Weighted clusters for a compass–Heisenberg-type model on the PtS net, K = −1, J = 0.3

Spins 1/2 with Pauli matrices σ = (X, Y, Z) sit on the infinite PtS net (square-planar and tetrahedral sites). Its 3D cell has four sites (A1, A2, B1, B2), and B2(0,0,−1) is B2 shifted by (0,0,−1) cells. Each cell's eight bonds are equivalent, with K = −1: x-bonds A1–B2(0,0,−1), A1–B2(0,1,−1), A2–B1, A2–B1(−1,0,0); y-bonds A1–B1, A1–B1(0,1,0), A2–B2, A2–B2(−1,0,0).
H = Σ K σᵞᵢσᵞⱼ + J Σ σᵢ·σⱼ counts each bond once, with J = 0.3. Here γ is the bond's own axis. Bound the ground-state energy per site, e.

Bounds are rounded outwards (lower ones down, upper ones up), and a tiny safety margin can shift even round values. Unless stated otherwise, gaps and percentages come from the printed numbers.

Let k be the mean of ⟨σᵞσᵞ⟩ over the bonds and c that of ⟨σ·σ⟩ over the bonds. Then e = −2k + 0.6 c. A symmetry that permutes the bonds' axes permutes X, Y and Z with them, by a rotation that includes time reversal if the permutation is odd. One bond is diagonal in Bell states, with levels 0.1, 1.3, −0.7, −0.7. Term by term, e ≥ −2 × 0.7 = −1.4000.

Any state bounds e from above. These repeat a unit along the given cell vectors, perhaps with commuting or disjoint gates on top, so that interval arithmetic can evaluate them on the infinite lattice.
optimized unit | repeated by | e ≤
four unentangled spins | (1,0,0) (0,1,0) (0,0,1) | −1 + 10⁻⁶
four spins with 8 commuting gates exp(−iθSᶻSᶻ), one a bond, in local axes | (1,0,0) (0,1,0) (0,0,1) | −1.0233
one 16-site cluster | (2,0,0) (1,−2,0) (0,0,1) | −1.0189
one 16-site cluster joined by three 4-site and one 3-site gate | (2,0,0) (1,−2,0) (0,0,1) | −1.0257

For Anderson's cluster bound, spread one cell's total couplings, −8 for k and 2.4 for c, over the matching terms in a cluster, to make an operator W. Averaged over its symmetry copies, ⟨W⟩ = 4e in the ground state, so e ≥ λ/4 for its lowest eigenvalue λ. The weights can be tuned, and other terms added with weights that cancel over equivalent places, since neither changes that average. These are six of 50 clusters tried with tuned weights, each the best trade-off of bound and simplicity in its size range, except V, picked as a weaker contrast:
I, B1 with three of its four neighbours and one further site: B1, A2, A1, A1(0,−1,0), B2(0,0,−1)
II, B1 with its four neighbours and two further sites: B1, A1, A2, A1(0,−1,0), A2(1,0,0), B2, B2(0,0,−1)
III, a square with four of its eight neighbours and one further site: A1, B1, A1(0,−1,0), B2(0,0,−1), A2(0,0,−1), A2(1,0,−1), B1(0,0,−1), A2, A2(1,0,0)
IV, a square with six of its eight neighbours and one further site: A1, B1, A1(0,−1,0), B2(0,0,−1), A2(0,0,−1), A2(1,0,−1), B1(0,0,−1), A2, A2(1,0,0), B1(0,1,0), B1(0,−1,0)
V, B1 with its four neighbours and six further sites: B1, A1, A2, A1(0,−1,0), A2(1,0,0), B2, B2(0,0,−1), B1(1,0,0), B1(−1,0,0), B1(0,1,0), B1(0,−1,0)
VI, a square with its eight neighbours and two further sites: A1, B1, A1(0,−1,0), B2(0,0,−1), A2, A2(1,0,0), A2(0,0,−1), A2(1,0,−1), B2, B1(0,0,−1), B1(0,1,0), B1(0,−1,0), B2(0,1,−1), B2(0,−1,−1)

The table has certified lower bounds on e, with the number of free weights in brackets. The gap is from a row's best bound to the best trial state's energy, relative to that energy's magnitude, 1.0257.
cluster | sites | bonds | equal weights | tuned weights | added pair terms | added four-site terms | gap | seconds
I | 5 | 5 | −1.1320 | −1.1014 (4) | −1.0899 (11) | −1.0899 (17) | 6.3% | 0.1
II | 7 | 8 | −1.0983 | −1.0770 (2) | −1.0701 (6) | −1.0686 (12) | 4.2% | 0.5
III | 9 | 10 | −1.1151 | −1.0676 (8) | −1.0614 (40) | not run | 3.5% | 2
IV | 11 | 12 | −1.0873 | −1.0606 (10) | −1.0525 (45) | not run | 2.6% | 11
V | 11 | 12 | −1.0876 | −1.0659 (4) | −1.0539 (12) | not run | 2.7% | 2
VI | 14 | 16 | −1.0796 | −1.0544 (6) | −1.0445 (27) | not run | 1.8% | 38
On VI, tuned weights close 47% of the gap from −1.0796 and added pair terms 18%.

Number the sites of IV from 1 to 11. Each row's terms share its weight evenly.
for | terms | equal weight | mean in a ground state of that W | tuned weight
k | 1–2, 2–3 | −4/3 | 0.649 | −1.47
k | 1–4, 3–4 | −4/3 | 0.397 | −2.13
k | 1–10, 3–11 | −4/3 | 0.838 | −0.92
k | 2–8, 2–9 | −4/3 | 0.636 | −1.1
k | 4–5, 4–6 | −4/3 | 0.586 | −1.73
k | 5–7, 6–7 | −4/3 | 0.719 | −0.65
c | 1–2, 2–3 | 0.4 | 0.364 | 0.4
c | 1–4, 3–4 | 0.4 | −0.163 | 0.53
c | 1–10, 3–11 | 0.4 | 0.701 | 0.36
c | 2–8, 2–9 | 0.4 | 0.302 | 0.39
c | 4–5, 4–6 | 0.4 | 0.212 | 0.51
c | 5–7, 6–7 | 0.4 | 0.462 | 0.21
Equal weights let k be 0.397 on 1–4 but 0.838 on the equivalent 1–10. Tuning gives these two terms the weights −1.1 and −0.46, and both means become 0.592 in a mixture of the tuned W's lowest states. With these rounded weights, interval Cholesky factorization proves W ≥ −4.2424, so e ≥ −1.0606.

That optimum still tells apart operators that the lattice makes equivalent. Added terms equalize the sets (a), (b) and (c) in turn, each the best of up to four tried, using eleven of the 35 further free weights.
set | added terms | mean just before its turn | weight
(a) | X₁X₃ | 0.548 | −0.05
(a) | Y₁Y₃ | 0.555 | −0.05
(a) | X₅X₆ | 0.521 | −0.15
(a) | Y₅Y₆ | 0.623 | 0.2
(a) | X₈X₉ | 0.679 | 0.14
(a) | Y₈Y₉ | 0.504 | −0.09
(b) | Z₁Z₂, Z₂Z₃ | 0.137 | −0.06
(b) | Z₁Z₄, Z₃Z₄ | 0.144 | −0.01
(b) | Z₁Z₁₀, Z₃Z₁₁ | 0.100 | −0.07
(b) | Z₂Z₈, Z₂Z₉ | 0.163 | 0.06
(b) | Z₄Z₅, Z₄Z₆ | 0.161 | 0.12
(b) | Z₅Z₇, Z₆Z₇ | 0.121 | −0.04
(c) | X₄X₁₀, X₄X₁₁ | −0.510 | 0.09
(c) | Y₄Y₁₀, Y₄Y₁₁ | −0.532 | −0.09
The twelve earlier weights are now −1.68, −2.31, −0.58, −1.18, −2.05, −0.2, 0.52, 0.73, 0.18, 0.31, 0.58, 0.08. With this rounding, W ≥ −4.2165, so e ≥ −1.0542, a gain of 0.0064. With unrounded weights, the three steps bring 75.7%, 20.7% and 3.6% of the gain. The table's −1.0525 comes from a separate certificate, with all 45 free weights tuned to seven decimals.

The best lower bound is the table's entry for VI with added pair terms, whose certificate isn't printed. So −1.0445 ≤ e ≤ −1.0257, which is 0.0257 to 0.0445 below the unentangled state's −1. Diagonalizing 16 sites with periods (2,0,0) (0,2,0) (0,0,1) gives an uncertified −1.0422.
uncertified mean | optimum of cluster VI | best trial state | difference × coefficient in e
k | 0.5662 | 0.5482 | 0.0360
c | 0.1466 | 0.1176 | −0.0174
The last column adds up to 0.0186, which differs from cluster VI's gap of 0.0188 owing to rounding.

Retuning cluster IV, without added terms, at other values of J gives these bounds, beside its uncertified means:
J | e ≥ | k | c
−0.3 | −1.7817 | 0.61 | 0.95
−0.1 | −1.4119 | 0.62 | 0.89
0.1 | −1.1655 | 0.62 | 0.33
0.5 | −1.0001 | 0.33 | −0.33
0.7 | −1.4572 | −0.14 | −1.24
1.1 | −2.5100 | −0.25 | −1.37
Used as a trial state at another J, the original ground state has energy e + (2c)(J − 0.3), which can't be below that row's bound. Since e ≤ −1.0257, J = 0.5 gives c ≥ (−1.0001 + 1.0257)/0.4 ≥ 0.064 and J = 0.1 gives c ≤ (−1.1655 + 1.0257)/(−0.4) ≤ 0.350.